Model of an ion on sidebands of two modes with a Stark term and a Kerr term: lowest level of a sector

A doublet (σz = ±1, σ₊ = σ₋† = |↑⟩⟨↓|) couples to untruncated oscillators a and b. In units of a's quantum,
H = a†a + b†b + 0.1σz − 0.1σz a†a + 0.5a†²a² + 0.25(a²σ₊ + a†²σ₋) + 0.4(b†σ₊ + bσ₋).
Enclose the lowest energy E among the states that H connects to |0,1,↓⟩ (no quanta in a, one in b).

Bounds are rounded outwards (lower ones down, upper ones up). Gaps, misses and percentage errors come from the printed numbers.

a²σ₊ annihilates |0,1,↓⟩, and b†σ₊ and a†²σ₋ alternately generate |0,1,↓⟩, |0,2,↑⟩, |2,2,↓⟩, |2,3,↑⟩, |4,3,↓⟩, …. In this chain d(n) = ⟨n|H|n⟩ and β(n) = ⟨n−1|H|n⟩², counting sites from 0.
|2j,j+1,↓⟩: d(2j) = 2j + (j+1) − 0.1 + 0.1(2j) + 0.5(2j)(2j−1) = 2j² + 2.2j + 0.9, β(2j) = 0.0625(2j)(2j−1).
|2j,j+2,↑⟩: d(2j+1) = 2j + (j+2) + 0.1 − 0.1(2j) + 0.5(2j)(2j−1) = 2j² + 1.8j + 2.1, β(2j+1) = 0.16(j+2).
Thus d = 0.9, 2.1, 5.1, 5.9, 13.3, 13.7, 25.5, 25.5, … and β = 0, 0.32, 0.125, 0.48, 0.75, 0.64, 1.875, 0.8, ….

For any weight q > 0, a link can lower the energy by at most qψ(n)² + (β/q)ψ(n−1)², by a completed square. So H ≥ diag R, with R(n) = d(n) − q(n) − β(n+1)/q(n+1) and q(0) = 0. The weights q(2j) = 2j and q(2j+1) = 0.64(j+2) give
R(2j) = 2j² + 2.2j + 0.9 − 2j − 0.25 = 2j² + 0.2j + 0.65,
R(2j+1) = 2j² + 1.8j + 2.1 − 0.64(j+2) − 0.0625(2j+1) = 2j² + 1.035j + 0.7575.
So R = 0.65, 0.7575, 2.85, 3.7925, 9.05, … and E ≥ R(0) = 0.65.

Now keep sites 0 to 3 exact. For the tail, q(2j) = 2(2j) and q(2j+1) = 1.6(j+2) give
R(2j) = 2j² + 2.2j + 0.9 − 2(2j) − 0.1 = 2j² − 1.8j + 0.8,
R(2j+1) = 2j² + 1.8j + 2.1 − 1.6(j+2) − 0.03125(2j+1) = 2j² + 0.1375j − 1.13125.
Beyond site 3, R(n) ≥ R(4) = 5.2 ≥ x = 0.6712, so there the pivots of H − x, eliminated inwards by p(n) = d(n) − x − β(n+1)/p(n+1), are at least q(n). From q(4) = 8, rounding down:
p(3): 5.2288 − 0.75/8 → 5.135
p(2): 4.4288 − 0.48/5.135 → 4.3353
p(1): 1.4288 − 0.125/4.3353 → 1.3999
p(0): 0.2288 − 0.32/1.3999 → 0.0002
All are positive, so E ≥ 0.6712. The state ψ = (200, −81, 7, −1) has Σψ² = 46611 and Σdψ² = 36000 + 13778.1 + 249.9 + 5.9 = 50033.9, and the links subtract 2(16200√0.32 + 567√0.125 + 7√0.48) ≥ 18738.8, so ⟨H⟩ ≤ (50033.9 − 18738.8)/46611 ≤ 0.6715.

The coupling lowers the level by S = d(0) − E ≈ 0.229. Each row is a separate certificate, whose pivots keep more digits than the worked ones.
last site kept | lower (pivots) | upper (chain cut there) | gap/S | time
1 | 0.6710 | 0.6754 | 0.019 | 4 ms
2 | 0.671385 | 0.671478 | 4.1e-4 | 4 ms
3 | 0.6713916 | 0.6713933 | 7.4e-6 | 3 ms
4 | 0.6713922575 | 0.6713922655 | 3.5e-8 | 3 ms

The bound 0.65 misses by 9.3% of S, of which 80% is ⟨R⟩ − R(0) and 20% the dropped squares. Uncertified, ⟨a†a⟩ ≈ 0.00190, ⟨b†b⟩ ≈ 1.14 and ⟨σz⟩ ≈ −0.719.

Second-order perturbation theory about site 0 gives 0.9 − 0.32/1.2 ≈ 0.633, which is too low by 17% of S. Fourth order adds (0.32/1.2²)(0.32/1.2 − 0.125/4.2) ≈ 0.053, and the sum, 0.686, is too high by 6.4% of S.

With the couplings scaled by λ, new round weights, and the miss and S taken from each row's upper bound:
λ | bound from the least R | E | its miss/S
0.25 | 0.88000 | [0.88353, 0.88354] | 22%
0.5 | 0.836000 | [0.836321, 0.836322] | 0.51%
1.5 | 0.4200 | [0.4470, 0.4471] | 6.0%
2 | 0.1000 | [0.1893, 0.1894] | 13%
3 | −0.540 | [−0.383, −0.382] | 12%